How a potential on C3 polarizes the rest of borole

Borole, C₄H₅B, is the planar ring BH–CH–CH–CH–CH, numbered 1 to 5 in that order. The ring atoms lie on a circle in the yz plane, with z pointing from its centre to B1 and numbers increasing from +z towards +y, and outside bonds are radial. Its bonds, and their symmetric copies, are B1–C2 = 1.59, C2–C3 = 1.35, C3–C4 = 1.51, B–H = 1.19 and C–H = 1.09 Å. Ĥ is the Coulomb Hamiltonian of 4 π electrons (30 more are frozen) in 5 orbitals: π₁² π₂² of Hartree–Fock (RHF) in cc-pVDZ, and the 3 virtual π combinations closest to the STO-3G space. Its rounded integrals define a finite-basis problem, not the continuum one. Energies are in Eh, with totals counted from E(RHF) = −179.020 Eh. The Fock levels are π₁ −0.452 (28% each on C3 and C4), π₂ −0.310 (31% each on C2 and C5), π₃ 0.118 (46% on B1), π₄ 0.368 (31% each on C3 and C4) and π₅ 0.375 (48% on B1). Percentages are uncertified weights of orbitals on atoms and, below, of vectors in excitations i → a of the RHF determinant (only the largest are listed).

ψ is the lowest of 28 ¹A₁ states (in C₂v), with energy E₀. Let O_b be the number of π electrons on atom b, in Löwdin-orthogonalized projections of the valence STO-3G functions. Adding −εO_a to Ĥ, where a is C3, changes ⟨O_b⟩ by εR_b to first order. Bound R_b, first when b is C5. Bounds are rounded outwards. Widths are taken from the printed bounds; other table entries, intermediate steps and diagnostics use unrounded values.

As an exception, the self-response's ratio to the uncoupled one comes from the printed numbers. Its range is rounded outwards.

R_b = 2⟨f|K⁻¹|g⟩, where K = Ĥ − E₀, and f and g are the parts of O_aψ and O_bψ orthogonal to ψ. An untimed diagonalization, then verified, supplies ψ and the gap in K ⪰ Δ for each symmetry in which f has a part:
symmetry | states | lowest state | Δ | f consists of | ‖f‖ | ‖g‖ | ⟨f, g⟩
¹A₁ | 27 | 53% π₂² → π₃² | 0.296 | 47% π₂ → π₄ and 37% π₁ → π₃ | 0.3809 | 0.3936 | −0.136
¹B₂ | 22 | 95% π₂ → π₃ | 0.214 | 70% π₁ → π₄ and 21% π₂ → π₃ | 0.4232 | 0.4215 | 0.1443

For any x and y, with residuals r = f − Kx and s = g − Ky, J = ⟨f, y⟩ + ⟨x, s⟩ is off by ⟨r|K⁻¹|s⟩. As ‖2K⁻¹ − 1/Δ‖ ≤ 1/Δ, R_b lies in 2J + (⟨r, s⟩ ± ‖r‖‖s‖)/Δ, summed over symmetries (Barnsley–Robinson). With x = y = 0 this is (−0.1360 ± 0.3809×0.3936)/0.296 + (0.1443 ± 0.4232×0.4215)/0.214 ≈ [−1.13, 1.56]. Taking x = f/ω, with f's mean excitation energy ω = 0.507 and 0.523, and y likewise, gives 0.0663 + (−0.002206 ± 0.06021×0.04982)/0.296 + (0.01189 ± 0.1267×0.09781)/0.214 ≈ [0.04, 0.19]. Later rows make J stationary in larger spaces: the span of O_cψ over all atoms c, or excitations of the determinant. Widths are relative to the uncertified R_b = 0.145.
x and y | dimension | ms | 2J | centre shift | ± | R_b | relative width | R_a
x = y = 0 | 0 | 0.9 | 0 | 0.215 | 1.34 | [−1.13, 1.56] | 1860% | [0.00, 2.66]
x ∝ f, y ∝ g | 2 | 0.9 | 0.066 | 0.048 | 0.068 | [0.04, 0.19] | 103% | [1.25, 1.44]
span of all O_cψ | 4 | 1 | 0.064 | 0.048 | 0.06 | [0.05, 0.18] | 90% | [1.26, 1.43]
singles | 6 | 1 | 0.175 | −0.033 | 0.303 | [−0.17, 0.45] | 428% | [1.24, 1.88]
up to doubles | 27 | 1 | 0.171 | −0.025 | 0.254 | [−0.11, 0.41] | 359% | [1.27, 1.81]
up to triples | 43 | 1 | 0.1462 | −0.0018 | 0.0053 | [0.139, 0.150] | 7.6% | [1.3904, 1.3990]

2J is no bound off the diagonal: it is too high in the row 'singles' and too low in 'x ∝ f, y ∝ g'. Pooling the symmetries, with one gap and total norms, would make the doubles' interval 1.2 times as wide. The 4 vectors made from the correlated ψ give an interval 4.0 times narrower than the 27 excitations of the determinant.

For all atoms, beside the uncertified sum over uncoupled RHF orbitals:
b | bonds from C3 | ⟨f, g⟩ | uncoupled | x ∝ f, y ∝ g | span of all O_cψ | up to triples | first of all the trial spaces to fix the sign
C3 | 0 | 0.3242 | 1.529 | [1.25, 1.44] | [1.26, 1.43] | [1.3904, 1.3990] | x ∝ f, y ∝ g
C2 | 1 | −0.2803 | −1.374 | [−1.22, −1.08] | [−1.21, −1.08] | [−1.187, −1.176] | x ∝ f, y ∝ g
C4 | 1 | −0.0340 | −0.032 | [−0.27, −0.08] | [−0.25, −0.09] | [−0.2219, −0.2133] | x ∝ f, y ∝ g
B1 | 2 | −0.0183 | −0.163 | [−0.152, −0.118] | [−0.150, −0.127] | [−0.146, −0.134] | x ∝ f, y ∝ g
C5 | 2 | 0.0084 | 0.040 | [0.04, 0.19] | [0.05, 0.18] | [0.139, 0.150] | x ∝ f, y ∝ g

Alternation of the sign with the number of bonds provably fails at B1. By the best bounds on R_a, the self-response is 0.90 to 0.92 times the uncoupled one.